Replacing the long-range repulsion in a 12-dot piece of the triangular lattice by a short-range lower bound

The dots, with one orbital each, lie on a triangular grid:

   1   2
 3   4   5       6
   7       8   9  10
        11  12

The 18 nearest-neighbour bonds are 1–2, 3–4–5, 8–9–10, 11–12, 1–3, 1–4, 2–4, 2–5, 3–7, 4–7, 5–8, 6–9, 6–10, 8–11, 8–12 and 9–12. The Hamiltonian is H = −t Σ hᵢⱼ + U Σ nᵢ↑nᵢ↓ + Σ Vᵢⱼnᵢnⱼ, where hᵢⱼ = Σσ (c†ᵢσ cⱼσ + h.c.) hops along a bond. Here t = 1 and U = 20, so energies are in units of t. The last sum has each pair of dots once. At r spacings apart, Vᵢⱼ is 6/r rounded to 0.01.

E₀ is the lowest energy of this finite extended Hubbard model with three electrons. How much of the repulsion can a short-range model keep, while staying below it as an operator?

Bounds are rounded outwards (lower ones down, upper ones up), and the uniform repulsion W is rounded down. Errors come from the printed numbers.

Up to one-body terms the repulsion is ½Σᵢⱼ Vᵢⱼnᵢnⱼ, with Vᵢᵢ = U. Some of its rows are:
dot 1: 20.00, 6.00, 6.00, 6.00, 3.46, 1.66, 3.46, 2.27, 1.73, 1.38, 2.00, 1.66
dot 2: 6.00, 20.00, 3.46, 6.00, 6.00, 2.27, 3.00, 3.00, 2.27, 1.73, 2.27, 2.00
dot 3: 6.00, 3.46, 20.00, 6.00, 3.00, 1.50, 6.00, 2.27, 1.66, 1.31, 2.27, 1.73
dot 4: 6.00, 6.00, 6.00, 20.00, 6.00, 2.00, 6.00, 3.46, 2.27, 1.66, 3.00, 2.27
dot 5: 3.46, 6.00, 3.00, 6.00, 20.00, 3.00, 3.46, 6.00, 3.46, 2.27, 3.46, 3.00
dot 6: 1.66, 2.27, 1.50, 2.00, 3.00, 20.00, 1.66, 3.46, 6.00, 6.00, 2.27, 3.00

Put xᵢ = nᵢ − ρᵢ, with ρ = (0.28, 0.12, 0.27, 0.23, 0.05, 0.38, 0.09, 0.25, 0.18, 0.47, 0.37, 0.31) rounded from the density of H's numerical ground state, so that Σxᵢ = 0; all eigenvalues below are on such neutral vectors. If V − W is positive semidefinite on them, dropping ½x·(V − W)x can only lower the energy. This is Onsager's argument, and it leaves the repulsion W and a one-body potential. The simpler model's ground state, tried in the full H, also gives an upper bound. A uniform on-site W can be as large as V's least eigenvalue, 11.737, whose charge pattern is (0.24, −0.25, −0.07, −0.26, 0.49, −0.12, 0.09, −0.56, 0.40, −0.12, 0.22, −0.07). With W = 11.73, the dropped term's mean in H's numerical ground state is spread over V's eigenvectors as follows.

eigenvalue v | ⟨x²⟩ along it | ½(v − 11.73)⟨x²⟩
11.737 | 0.1921 | 0.001
12.247 | 0.2348 | 0.061
12.759 | 0.2223 | 0.114
12.956 | 0.2117 | 0.130
13.744 | 0.3256 | 0.328
14.234 | 0.3012 | 0.377
14.932 | 0.2490 | 0.399
16.748 | 0.1625 | 0.408
19.736 | 0.1187 | 0.475
21.992 | 0.0524 | 0.269
31.002 | 0.0140 | 0.135

A small semidefinite program then chooses, for each of three ranges, a W that is positive semidefinite on neutral vectors and makes that mean nearly least, and V − W ⪰ 0 is checked exactly after rounding. The longest-ranged W is not shown. The table has each entry where some W isn't 0.

dot or pair | V | W on-site | W up to one bond
1 | 20.00 | 12.23 | 16.29
2 | 20.00 | 12.34 | 15.79
3 | 20.00 | 12.65 | 16.61
4 | 20.00 | 12.94 | 15.56
5 | 20.00 | 8.77 | 14.81
6 | 20.00 | 13.46 | 16.87
7 | 20.00 | 11.96 | 14.71
8 | 20.00 | 12.29 | 14.35
9 | 20.00 | 10.57 | 14.83
10 | 20.00 | 14.03 | 16.71
11 | 20.00 | 13.04 | 16.04
12 | 20.00 | 12.83 | 15.82
1–2 | 6.00 | 0 | 2.36
1–3 | 6.00 | 0 | 2.63
1–4 | 6.00 | 0 | 2.21
2–4 | 6.00 | 0 | 2.05
2–5 | 6.00 | 0 | 2.24
3–4 | 6.00 | 0 | 2.36
3–7 | 6.00 | 0 | 2.38
4–5 | 6.00 | 0 | 1.87
4–7 | 6.00 | 0 | 2.06
5–8 | 6.00 | 0 | 1.29
6–9 | 6.00 | 0 | 2.22
6–10 | 6.00 | 0 | 3.15
8–9 | 6.00 | 0 | 1.48
8–11 | 6.00 | 0 | 1.71
8–12 | 6.00 | 0 | 1.98
9–10 | 6.00 | 0 | 1.99
9–12 | 6.00 | 0 | 1.50
11–12 | 6.00 | 0 | 2.57

Each interacting model's energy is certified by Cholesky factorization in every spin sector, in about 0.06 s. The best determinant found gives 0.016, which is 0.121 above the last row's upper bound. Errors are measured from that bound, as shares of this correlation energy.

W | largest eigenvalue of V − W | dropped term's mean in H's state | Σ⟨nᵢ↑nᵢ↓⟩ in the simpler model | E₀ ≥ | E₀ ≤ | lower bound's error
none (Hartree) | 31.00 | 14.920 | 0.40 | −23.790 | 12.502 | 19574%
uniform on-site | 19.27 | 2.697 | 0.03 | −5.063 | 2.371 | 4098%
on-site | 18.59 | 1.755 | 0.03 | −4.462 | 4.537 | 3601%
up to one bond | 9.01 | 0.526 | 0.01 | −0.947 | 0.593 | 696%
up to two bonds | 2.40 | 0.234 | 0.004 | −0.351 | −0.093 | 203%
all of V | 0.00 | 0.000 | 0.003 | −0.106 | −0.105 | –

A lower bound loses the dropped mean plus whatever the simpler model gains by relaxing: in the row “on-site”, 1.755 + 2.602 = 4.357. Cutting V off in the fluctuations x, while keeping the one-body potential, isn't safe. Taking U alone or U and the bonds' Vᵢⱼ as W leaves least eigenvalues of −8.26 and −9.12 in V − W, and gives energies of about 4.983 and 0.079, both above E₀.